Intermediate Hamiltonians for a Klapisch-type model potential

In the continuum in three dimensions, H = −½∇² + V(r) in atomic units, with V(r) = −(1 + 4e^(−4r) + 2r e^(−2r))/r. Bound the lowest level E with ℓ = 2 and with ℓ = 3, by splitting off a solvable Coulomb Hamiltonian H₀ and projecting the rest on N functions. Errors, in brackets, are relative to the binding energy.

Bounds are rounded outwards (lower ones down, upper ones up), and the Sturmians' κ and Z in the safe direction. Errors come from the printed numbers.

Write H = H₀ + W with W > 0. By Cauchy–Schwarz, W ≥ Σ|i⟩(B⁻¹)ᵢⱼ⟨j| for any N functions, where Bᵢⱼ = ⟨i|1/W|j⟩. Bazley takes H₀'s lowest eigenstates, so the levels are bounded below by those of an N×N matrix, but capped at the first level of H₀ that is left out. Ritz's upper bound uses ⟨i|W|j⟩ in place of B⁻¹. Integrals and eigenvalues are enclosed in interval arithmetic, and errors are measured from the middle of a validated node count's interval. The tables give that matrix's lowest eigenvalue, the cap, and the resulting bounds.

For ℓ = 2, −0.05568962 < E < −0.05568961, and the next level is between −0.03133 and −0.03132. The base potential −5/r leaves W = 4/r − 2e^(−2r) − 4e^(−4r)/r. H₀'s levels begin −25/18, −25/32 and −0.5, and its first two reduced radial functions are r³e^(−5r/3) and (1 − 5r/12)r³e^(−5r/4). In the first, ⟨1/W⟩ ≈ 0.5356364, whose inverse 1.866938 replaces ⟨W⟩ ≈ 2.12812. For N = 2, with normalized functions, B ≈ [[0.5356364, −0.1647397], [−0.1647397, 1.053275]] and B⁻¹ ≈ [[1.96128, 0.306759], [0.306759, 0.997399]].
N | matrix's lowest | cap | lower | Ritz | lower, next level
1 | 0.4780 | −25/32 | −0.782 (1300%) | 0.740 (1430%) | −0.782 (2400%)
2 | 0.03955 | −0.5 | −0.500 (798%) | 0.070 (226%) | −0.500 (1500%)
3 | −0.03703 | −25/72 | −0.348 (525%) | −0.0313 (44%) | −0.348 (1010%)
4 | −0.05284 | −25/98 | −0.256 (360%) | −0.0517 (7.2%) | −0.256 (717%)
6 | −0.05568302 | −25/162 | −0.1544 (177%) | −0.055677 (0.023%) | −0.155 (395%)
The cap sets the lower bound on E at N = 1, 2, 3, 4 and 6.

Bound Coulomb states are not complete, but the Sturmians Sₙ, which are r³ e^(−κr) times Laguerre polynomials orthonormal in the weight 1/r, are. With a base −Z/r, they make H₀ + ½κ² diagonal, with entries κ(n + 3) − Z for n = 0, 1, …. Projecting W on Sₙ/r then proves E ≥ −½κ² if that diagonal plus B⁻¹ is positive, and no omitted entry is negative. Any Z ≥ 5 keeps W positive, and Z is taken about as large as the omitted entries allow. The Ritz column uses its own κ, at which −½κ² is its result, with a safety margin of 0.00002%. For N = 1, κ = 1.25 and Z = 5 give the entries −1.25 and 0, and B⁻¹ ≈ 3.90437 lifts the first to 2.7. For N = 2, κ = 1 and Z = 5 give the entries −2, −1 and 0. Then B ≈ [[0.253454, 0.00383359], [0.00383359, 0.255331]], and the sum [[1.94639, −0.0592518], [−0.0592518, 2.91737]] has determinant 5.7.
N | κ | Z | lower | Sturmian Ritz | time
1 | 1.25 | 5 | −0.782 (1300%) | −0.0556818 (0.014%) | 70 ms
2 | 1 | 5 | −0.500 (798%) | −0.0556831 (0.012%) | 0.2 s
3 | 0.834 | 5 | −0.348 (525%) | −0.0556845 (0.0092%) | 0.3 s
4 | 0.715 | 5 | −0.256 (360%) | −0.0556855 (0.0074%) | 0.4 s
6 | 0.556 | 5 | −0.1546 (178%) | −0.0556874 (0.0040%) | 0.7 s
From below, these Sturmians don't beat the best result with six bound states.

For ℓ = 3, −0.0312510406 < E < −0.0312510405, and the next level is between −0.02001 and −0.02000. With the base −5/r, H₀'s levels begin −25/32, −0.5 and −25/72, and its first two reduced radial functions are r⁴e^(−5r/4) and (1 − r/4)r⁴e^(−r). In the first, ⟨1/W⟩ ≈ 0.902913, whose inverse 1.10753 replaces ⟨W⟩ ≈ 1.23932. For N = 2, with normalized functions, B ≈ [[0.902913, −0.264000], [−0.264000, 1.57631]] and B⁻¹ ≈ [[1.16455, 0.195039], [0.195039, 0.667058]].
N | matrix's lowest | cap | lower | Ritz | lower, next level
1 | 0.3263 | −0.5 | −0.500 (1500%) | 0.459 (1570%) | −0.500 (2400%)
2 | 0.05218 | −25/72 | −0.348 (1010%) | 0.074 (337%) | −0.348 (1640%)
3 | −0.00852 | −25/98 | −0.256 (719%) | −0.0032 (90%) | −0.256 (1180%)
4 | −0.02545 | −25/128 | −0.196 (527%) | −0.0240 (23%) | −0.196 (880%)
6 | −0.031112 | −1/8 | −0.1250 (300%) | −0.03105 (0.64%) | −0.125 (525%)
The cap sets the lower bound on E at N = 1, 2, 3, 4 and 6.

With Sturmians, the entries are κ(n + 4) − Z. For N = 1, κ = 1 and Z = 5 give the entries −1 and 0, and B⁻¹ ≈ 3.98344 lifts the first to 3.0. For N = 2, κ = 0.834 and Z = 5 give the entries −1.664, −0.83 and 0.004. Then B ≈ [[0.250522, 0.000735096], [0.000735096, 0.251160]], and the sum [[2.32770, −0.0116829], [−0.0116829, 3.15156]] has determinant 7.3.
N | κ | Z | lower | Sturmian Ritz | time
1 | 1 | 5 | −0.500 (1500%) | −0.031251023 (0.000056%) | 50 ms
2 | 0.834 | 5 | −0.348 (1010%) | −0.031251023 (0.000056%) | 0.1 s
3 | 0.715 | 5 | −0.256 (719%) | −0.031251024 (0.000053%) | 0.2 s
4 | 0.625 | 5 | −0.196 (527%) | −0.031251025 (0.000050%) | 0.3 s
6 | 0.5 | 5 | −0.1250 (300%) | −0.031251026 (0.000047%) | 0.4 s
From below, these Sturmians don't beat the best result with six bound states.